A ring of 17 squares around 1/6 of a flux quantum

· · A B C · ·
· D E ○ F · ·
· G ○ ○ H · ·
· I ○ ○ J K L
M N O P Q · ·

A flux f = 1/6 threads the hole ○, and the lettered unit squares are field-free, with Neumann walls. Bound the lowest eigenvalue λ₁ of the continuum magnetic Laplacian.

Bounds, including those on the difference between two levels, are rounded outwards (lower ones down, upper ones up). Gaps and that difference come from the printed bounds.

For an upper bound, let ψ have constant modulus, and let its phase change only across the strips from the hole to the outside: B, F, G, H, I, O and P of length 1; AE and DE of length 2; JKL of length 3. They cross at right angles in E, and add like resistors, to Σ1/length = 25/3, so λ₁ ≤ (π/3)²/(17×25/3) ≤ 0.00775.

From below, split ψ into its means on the squares and a remainder, which costs at least π². That gives 1/λ₁ ≤ 1/a + 1/π², where a is the lowest level of the squares' graph Laplacian, with the phase π/3 on NO. Less 0.00459, that matrix has these Gaussian pivots:

square | neighbours | diagonal | pivot
A | B E | 1.99541 | 1.995
B | A C | 1.99541 | 1.494
C | B F | 1.99541 | 1.326
D | E G | 1.99541 | 1.995
E | A D | 1.99541 | 0.740
F | C H | 1.99541 | 1.155
G | D I | 1.99541 | 1.130
H | F J | 1.99541 | 1.110
I | G N | 1.99541 | 1.095
J | H K Q | 2.99541 | 2.082
K | J L | 1.99541 | 1.515
L | K | 0.99541 | 0.335
M | N | 0.99541 | 0.995
N | I M O | 2.99541 | 1.066
O | N P | 1.99541 | 1.058
P | O Q | 1.99541 | 1.050
Q | J P | 1.99541 | 2.5×10⁻⁵

All 17 are positive, so a > 0.00459 and λ₁ ≥ 0.00458. On Crouzeix–Raviart triangles of diameter h:

h | edges | Liu's bound | linear Ritz | gap/Ritz | time
1 | 119 | 0.00514 | 0.00636 | 19% | 10 ms
1/2 | 442 | 0.00543 | 0.00593 | 8.4% | 30 ms
1/4 | 1700 | 0.00556 | 0.00577 | 3.6% | 60 ms
1/8 | 6664 | 0.005622 | 0.005700 | 1.4% | 0.3 s

Given Liu's bound on a higher level, Lehmann–Goerisch with quartic elements encloses two.

f | graph bound | given | λ₁ | λ₂ | strips' bound
1/12 | 0.00114 | λ₃ ≥ 0.219 | 0.001417 to 0.001418 | 0.1536 to 0.1537 | π²/5100 ≤ 0.00194
1/6 | 0.00458 | λ₃ ≥ 0.241 | 0.005659 to 0.005660 | 0.1318 to 0.1319 | π²/1275 ≤ 0.00775
1/4 | 0.0101 | λ₃ ≥ 0.262 | 0.01268 to 0.01269 | 0.1092 to 0.1093 | 3π²/1700 ≤ 0.0175
1/3 | 0.0180 | λ₃ ≥ 0.28 | 0.02242 to 0.02243 | 0.08779 to 0.08780 | 4π²/1275 ≤ 0.0310
5/12 | 0.0277 | λ₃ ≥ 0.292 | 0.03465 to 0.03466 | 0.06838 to 0.06839 | π²/204 ≤ 0.0484
1/2 | 0.0355 | λ₃ ≥ 0.297 | 0.04595 to 0.04597 | 0.05466 to 0.05467 | 3π²/425 ≤ 0.0697

At f = 1/2 they avoid crossing by 0.00869 to 0.00872, and the lower quartic state has these probabilities, in percent and uncertified:

   ·    ·  0.2  1.3  3.0    ·    ·
   ·  0.3 <0.1    ○  5.1    ·    ·
   ·  1.6    ○    ○  8.1    ·    ·
   ·  4.0    ○    ○ 10.4 11.9 13.1
 6.3  6.3  7.9  9.7 10.8    ·    ·